Umbrella motion of the dibromofluoromethyl radical

Let x measure the pyramidal distortion at C in the dibromofluoromethyl radical (SMILES F[C](Br)Br), as mass-weighted distance from planarity along a relaxed path, in units of 1.8 √u Å. In cm⁻¹, on the whole line,

H = −5.2 d²/dx² + V, V = −5785x² + 4692x⁴.

V was fitted to B3LYP/def2-TZVPP energies for |x| ≤ 1.0 (rms error 100 cm⁻¹); the rounded numbers define H. Bound the lowest even and odd levels, E₀ and E₁, and their difference δ. All claims are about this model, not about experiment.

Bounds, including derived ones and any figure marked "at most", are rounded outwards (lower ones down, upper ones up). Ratios and the percentage come from the printed numbers.

V has minima of −1783.2 at x = ±0.785, with harmonic quantum 490.6. A tangent to V as a function of x² is an oscillator that lies under it:

V ≈ −1785.3 + 3.42656x² + 4692(x² − 0.61684)².

Dropping the last term gives E₀ ≥ −1782, from −1785.3 + √(5.2·3.42656). That falls short of the best upper bound below by 99.5% of the zero-point energy, 240.9. The tangent at x² = 0.62 gives E₁ ≥ −1765, from −1803.6 + 3√(5.2·33.08).

Bazley and Fox keep part of what was dropped: R² ≥ RPR for any projector P. For that take

V = −6756.48 + 5475.8x² + 4692(x² − 1.2)².

Its oscillator has states |n⟩ at −6756.48 + 168.743(2n + 1), and R = x² − 1.2 has ⟨n|R|n⟩ = 0.01541(2n + 1) − 1.2 and ⟨n + 2|R|n⟩ = 0.01541√((n + 1)(n + 2)). The rest of V is 4692R². With P on the first N states of a given parity, only finitely many levels move. For N = 1, R|0⟩ = −1.185|0⟩ + 0.02179|2⟩, so the even block is

[−3.65, −121.11; −121.11, −5910.54],

with lowest eigenvalue at least −5914; the first unmoved even level is −5238. The smaller of the two bounds E₀, and is still below the tangent bound. Upper ends in the table are Ritz values in the same N + 1 states.

The width, and δ, are taken from the bounds on E₀ and E₁ before rounding.

N | E₀ | width of E₀ | δ | time
1 | [−5914, −227] | 5700 | ≤ 5600 | 9 ms
3 | [−4568, −862] | 3700 | ≤ 3600 | 10 ms
6 | [−2578, −1452] | 1100 | ≤ 1100 | 10 ms
9 | [−1543.7, −1542.1] | 1.5 | ≤ 1.5 | 20 ms
12 | [−1542.2698, −1542.2663] | 0.0033 | ≤ 0.0035 | 20 ms
15 | [−1542.266589, −1542.266561] | 2.7×10⁻⁵ | [1.0×10⁻⁵, 4.8×10⁻⁵] | 20 ms
18 | [−1542.266565, −1542.266564] | 3.3×10⁻⁸ | [2.1528×10⁻⁵, 2.1569×10⁻⁵] | 30 ms
21 | [−1542.266565, −1542.266564] | 2.8×10⁻¹⁰ | [2.15386×10⁻⁵, 2.15391×10⁻⁵] | 30 ms

The two brackets separate at N = 15. At N = 9 the lower bound on E₀ is off by at most 1.5 and the upper one by at most 0.17. The last row also gives E₂ in [−1079.6573, −1079.6572] and E₃ in [−1079.6534, −1079.6533]. Since E₀ < V(0) = 0, the ground state of the dibromofluoromethyl radical dips at planarity; the higher eigenvalues of the last row's matrices show that exactly 8 levels lie below the barrier. The splitting is 645.71 to 645.73 kHz. The semiclassical estimate 490.6·exp(−15.792)/√(eπ) = 2.33×10⁻⁵, with the barrier integral at the harmonic level, is 1.08 times δ.

With the same V and other masses, and R chosen afresh for each:

change | kinetic coefficient | N | E₀ | δ | lower end/2.15386×10⁻⁵
half the mass | 10.4 | 16 | [−1445.24, −1445.23] | [0.0073063, 0.0073066] | 339
a quarter of the mass | 20.8 | 12 | [−1311.30, −1311.29] | [0.46364, 0.46367] | 21500

Gaps and ratios use the printed bounds unless stated. Intermediate decimals and uncertified values are each rounded from full precision. The final bounds are the row N = 21, and the worked block is the row N = 1.